Blume–Emery–Griffiths model on the bcc lattice, with J₁, J₂, J₃, K₁ and D

The infinite bcc lattice consists of the integer points (x, y, z) with all three coordinates even or all odd, with metric R² = x² + y² + z². Each site has a spin S = 0 or ±1, and H = Σ J SᵢSⱼ + Σ K Sᵢ²Sⱼ² + Σ D Sᵢ², counting each pair once, with couplings labelled by symmetry class.

class | R² | example | pairs per site
1 | 3 | (0,0,0) to (1,1,1) | 4
2 | 4 | (0,0,0) to (2,0,0) | 3
3 | 8 | (0,0,0) to (2,2,0) | 6

Bound the ground-state energy per site, E₀, for (J₁, J₂, J₃, K₁, D) = (−4, 3, −1, 4, 11), (4, −1, 2, −4, 5) and (5, 4, −1, −4, 3).

With spatial averages Q = ⟨S²⟩, C = ⟨SᵢSⱼ⟩ and X = ⟨Sᵢ²Sⱼ²⟩, the energy per site is E = 4J₁C₁ + 3J₂C₂ + 6J₃C₃ + 4K₁X₁ + DQ. An inequality that holds in every state of a small cluster can be averaged over all the cluster's symmetry images. That makes it a linear constraint on these moments in any configuration, periodic or not. Below, a, b, c, … are the values on a cluster's sites, in order, and brackets give the classes of their pairs. Each step adds a constraint that the last optimum violates, and minimizes E again. The steps were picked from a wider search, with the final certificate known.

For (−4, 3, −1, 4, 11), E = 11Q − 16C₁ + 9C₂ − 6C₃ + 16X₁. Term by term, E ≥ −31 at the moments (Q, C₁, C₂, C₃, X₁) = (0, 1, −1, 1, 0).
On the pair a (0,0,0), b (1,1,1) [in class 1], the integer N = b−a has ⟨N⟩ = 0 and ⟨N²⟩ = 2Q − 2C₁, so N(N−1) ≥ 0 gives L₁ = Q − C₁ ≥ 0. It was −1 at the last optimum; now linear programming gives E ≥ −20 at (1, 1, −1, 1, 0).
On the sites of L₁, −ab + a²b² ≥ 0 in all 3² states, so L₂ = −C₁ + X₁ ≥ 0. It was −1; now E ≥ −15 at (0, 0, −1, 1, 0).
On (0,0,0), (2,2,0) [in class 3], (a−b)(a−b−1) ≥ 0 gives L₃ = Q − C₃ ≥ 0. It was −1; now E ≥ −9 at (0, 0, −1, 0, 0).
On (0,0,0), (2,0,0) [in class 2], a² + b² + 2ab ≥ 0 in all 3² states, so L₄ = Q + C₂ ≥ 0. It was −1; now E ≥ −4 at (1, 1, −1, 1, 1).
On the triangle a (0,0,0), b (2,0,0), c (1,1,1) [ac, bc in class 1; ab in 2], (2c−a−b)(2c−a−b−1) ≥ 0 gives L₅ = 3Q − 4C₁ + C₂ ≥ 0. It was −2, but (1, 1/2, −1, 1, 1/2) still reaches −4.
On the sites of L₁, −a² − b² + a²b² ≥ −1 in all 3² states, so L₆ = 1 − 2Q + X₁ ≥ 0. It was −1/2; now E ≥ −8/3 at (2/3, 1/3, −2/3, 2/3, 1/3).
On the sites of L₅, a² + b² + 2ab − ac − bc ≥ 0 in all 3³ states, so L₇ = Q − C₁ + C₂ ≥ 0. It was −1/3; now E ≥ −2 at (1/2, 0, −1/2, 1/2, 0).
The certificate is E + 2 = 7L₂ + 6L₃ + 2L₆ + 9L₇ + 7X₁, in which no term is negative. From above, a search of periodic cells suggests S = −1 where x + y + z ≡ 0 mod 4; S = +1 for 2; otherwise S = 0 (4-site cell). Per cell SᵢSⱼ sums to 0 over 16, −6 over 12 and 12 over 24 pairs, which matches the optimum, so E₀ = −2.
Relative to the ordering energy (a uniformly random configuration’s energy minus this one’s), 130/9 + 2 = 148/9, the gap went 176%, 109%, 79%, 43%, 12%, 12%, 4.1%, 0, and dropping one constraint reopens it to 14% (L₂), 24% (L₃), 12% (L₆) or 4.1% (L₇). For general couplings the multipliers are −4J₁ − 3J₂ on L₂, −6J₃ on L₃, (3J₂ − 6J₃ − D)/2 on L₆, 3J₂ on L₇ and (8J₁ + 3J₂ + 6J₃ + 8K₁ + D)/2 on X₁. Varying K₁ alone, the proof holds for K₁ ≥ 9/4.

For (4, −1, 2, −4, 5), E = 5Q + 16C₁ − 3C₂ + 12C₃ − 16X₁. With L₁ to L₇, E ≥ −47 at (0, −1, 1, −1, 1).
On the sites of L₄, (a−b)(a−b−1) ≥ 0 gives L₈ = Q − C₂ ≥ 0. It was −1; now E ≥ −44 at (0, −1, 0, −1, 1).
On the sites of L₁, a² + b² − 2a²b² ≥ 0 in all 3² states, so L₉ = Q − X₁ ≥ 0. It was −1; now E ≥ −42 at (1, −1, 1, −1, 1).
On (0,0,0), (2,0,0), (0,2,0) [ab, ac in 2; bc in 3], (2a−b−c)(2a−b−c−1) ≥ 0 gives L₁₀ = 3Q − 4C₂ + C₃ ≥ 0. It was −2; now E ≥ −81/2 at (1, −1, 1/2, −1, 1).
On (0,0,0), (2,2,0), (1,1,1) [ac, bc in 1; ab in 3], a² + b² + 2c² + 2ab + 2ac + 2bc − a²c² − b²c² ≥ 0 in all 3³ states, so L₁₁ = 2Q + 2C₁ + C₃ − X₁ ≥ 0. It was −2; now E ≥ −49/2 at (1, 0, 1/2, −1, 1).
On (2,0,0), (0,2,0), (0,0,2) [all pairs in class 3], ab + ac + bc ≥ −1 in all 3³ states, so L₁₂ = 1 + 3C₃ ≥ 0. It was −2; now E ≥ −67/3 at (1, −1/3, 2/3, −1/3, 1).
On the sites of L₁₀, −ab − ac + bc ≥ −1 in all 3³ states, so L₁₃ = 1 − 2C₂ + C₃ ≥ 0. It was −2/3; now E ≥ −64/3 at (1, −1/3, 1/3, −1/3, 1).
On the centred tetrahedron a (0,0,0), b (2,2,0), c (1,1,1), d (2,0,2), e (0,2,2), add these lines, whose means follow the arrows:
  2c² + a² + b² + d² + e² → 6Q
  3(ac + bc + cd + ce) → 12C₁
  2(ab + ad + ae + bd + be + de) → 12C₃
Over 3⁵ states the least sum is 0, so L₁₄ = Q + 2C₁ + 2C₃ ≥ 0. It was −1/3; now E ≥ −41/2 at (1, −1/2, 1/2, 0, 1).
On a (0,0,0), b (2,0,0), c (0,2,0), d (1,1,1), e (0,0,2), add:
  4d² + a² + b² + c² + e² → 8Q
  2(bd + cd + de) − 2ad → 4C₁
  −2(ab + ac + ae) → −6C₂
  2(bc + be + ce) → 6C₃
  −(a²d² + b²d² + c²d² + d²e²) → −4X₁
Over 3⁵ states the least sum is 0, so L₁₅ = 4Q + 2C₁ − 3C₂ + 3C₃ − 2X₁ ≥ 0. It was −1/2; now E ≥ −20 at (1, −1/2, 1/3, 0, 1).
The certificate is E + 20 = 5L₁₁ + 2L₁₄ + L₁₅ + 11(1 − Q) + 9(1 − X₁). Take S = −1 where 3x − z ≡ 0, 2 mod 8; otherwise S = +1 (4-site cell). Per cell SᵢSⱼ sums to −8 over 16, 4 over 12 and 0 over 24 pairs, which matches the optimum, so E₀ = −20.
Relative to the ordering energy, −34/9 + 20 = 146/9, the gap went 166%, 148%, 136%, 126%, 28%, 14%, 8.2%, 3.1%, 0, and dropping one constraint reopens it to 15% (L₁₁), 4.1% (L₁₄) or 3.1% (L₁₅). The simpler choice of S = −1 where x ≡ 0 mod 2; otherwise S = +1 (2-site cell) has moments (1, −1, 1, 1, 1), so the certificate's nonzero term is L₁₄ = 1, and it lies 2·1 = 2 above the lower bound.

For (5, 4, −1, −4, 3), E = 3Q + 20C₁ + 12C₂ − 6C₃ − 16X₁. With L₁ to L₁₅, E ≥ −51 at (1, −1, −1, 1, 1).
On the sites of L₅, a² + b² + 2c² + 2ab + 2ac + 2bc − a²c² − b²c² ≥ 0 in all 3³ states, so L₁₆ = 2Q + 2C₁ + C₂ − X₁ ≥ 0. It was −2; now E ≥ −31 at (1, 0, −1, 1, 1).
The certificate is E + 31 = 10L₁₆ + 17(1 − Q) + 2(1 + C₂) + 6(1 − C₃) + 6(1 − X₁). Take S = −1 where x + y + z ≡ 0, 1 mod 4; otherwise S = +1 (4-site cell). Per cell SᵢSⱼ sums to 0 over 16, −12 over 12 and 24 over 24 pairs, which matches the optimum, so E₀ = −31.
Relative to the ordering energy, −46/9 + 31 = 233/9, the gap went 77%, 0, and dropping one constraint reopens it to 77% (L₁₆). As C₁ = (1/2)L₁₆ + (1 − Q) − (1/2)(1 + C₂) − (1/2)(1 − X₁), any configuration within ε of E₀ has −(1/4)ε ≤ C₁ ≤ (1/17)ε.

The searches whose results were kept took 0.1 s, with candidate clusters and inequalities already listed.